Casimir bounds for Ni₉ as a 3×3 grid

All 9 sites are Ni²⁺ (s = 1). H = Σ J Sᵢ·Sⱼ over 12 bonds (model values, cm⁻¹):
J = 12 on 1–2, 1–4, 2–3, 2–5, 3–6, 4–5, 4–7, 5–6, 5–8, 6–9, 7–8, 8–9
Bound E₀, the lowest of its 19,683 energies, by splitting H into solvable pieces.

Bounds are rounded outwards (lower ones down, upper ones up). Gaps, the slack and its shares come from the printed numbers.

If H is a sum of pieces, E₀ is at least the sum of their lowest eigenvalues. S(A) sums the spins on the sites A, so S(A)² = Σ s(s+1) + 2Σ Sᵢ·Sⱼ. Two such spins of sizes a and b, coupled to c (written a ⊗ b → c), have S(A)·S(B) = [c(c+1) − a(a+1) − b(b+1)]/2. Images are under the 8 symmetries generated by (2 4)(3 7)(6 8) and (1 3)(4 6)(7 9).

Minimizing each bond, E₀ ≥ −12×12×1×(1 + 1) = −288. That would need S₅·S(2,4,6,8) = −4×2 = −8, below its minimum −5.

A star is a site with some of its neighbours. A linear program shares the couplings among stars:
  12 S₂·S(1,3,5) ≥ −12×1×(3 + 1) = −48; likewise S₄·S(1,5,7), S₆·S(3,5,9) and S₈·S(5,7,9)
So E₀ ≥ −4×48 = −192. Bicliques such as S(1,5)·S(2,4) gain nothing.

Any state's mean energy bounds E₀ from above. A collinear state with 2, 4, 6, 8 down satisfies every bond and gives −12×12 = −144. In a coupled state Sᵢ acts as gᵢS(A) (projection theorem), with g = 1 at first. Joining A to B adds the energy K times the product S(A)·S(B), where K = Σ J gᵢgⱼ over the bonds between them:
  Align S(1,3,5) to 3: g = 1/3.
  Align S(4,8) to 2: g = 1/2.
  S(1,3,5) with S₂, 3 ⊗ 1 → 2: product (6 − 12 − 2)/2 = −4, K = 3×12×(1/3) = 12, energy −48; g scales by (12 − 4)/6 = 4/3 and −1/3.
  S(1,2,3,5) with S₉, 2 ⊗ 1 → 3: product (12 − 6 − 2)/2 = 2, K = 0, energy 0; g scales by (6 + 2)/12 = 2/3 and 1/3.
  S(1,2,3,5,9) with S₆, 3 ⊗ 1 → 2: product (6 − 12 − 2)/2 = −4, K = 2×12×(8/27) + 12×(1/3) = 100/9, energy −400/9; g scales by (12 − 4)/6 = 4/3 and −1/3.
  S(1,2,3,5,6,9) with S₇, 2 ⊗ 1 → 3: product (12 − 6 − 2)/2 = 2, K = 0, energy 0; g scales by (6 + 2)/12 = 2/3 and 1/3.
  S(1,2,3,5,6,7,9) with S(4,8), 3 ⊗ 2 → 1: product (2 − 12 − 6)/2 = −8, K = 3×12×(64/243)×(1/2) + 2×12×(1/3)×(1/2) + 12×(8/27)×(1/2) = 284/27, energy −2272/27.
So E₀ ≤ −48 − 400/9 − 2272/27 = −4768/27, with S = 1.

method | certified E₀ | relative gap to −185.06
12 bonds | ≥ −288.00 | 56%
+ 31 stars | ≥ −192.00 | 3.8%
+ 4 bicliques | ≥ −192.00 | 3.8%
+ mixtures of S(A)², S(B)², S(A)·S(B) (<0.1 s) | ≥ −192.00 | 3.8%
SDP, ⟨O†O⟩ ≥ 0 for O linear in the spins (8 moments, <0.1 s) | ≥ −288.01 | 56%
SDP, O quadratic (113 moments, 0.1 s) | ≥ −186.14 | 0.58%
collinear | ≤ −144.00 | 22%
coupled | ≤ −176.59 | 4.6%
diagonalization (blocks ≤ 750, 0.4 s) | −185.07 to −185.06 | 0

Uncertified ⟨Sᵢ·Sⱼ⟩, averaged over images, in the ground state (coupled state in brackets): −1.339 (−1.261) on 1–2, −1.178 (−1.156) on 2–5. The last split's slack, −185.06 + 192 = 6.94, divides among its pieces by how far their means in that state (from unrounded correlations) exceed their minima:
piece | mean | minimum | share with images
12 S₂·S(1,3,5) | −46.27 | −48 | 100%

Diagonalization finds S = 1 for the ground state. It puts other total spins, led by 2, above −170.20, so at least 14.86 cm⁻¹ higher.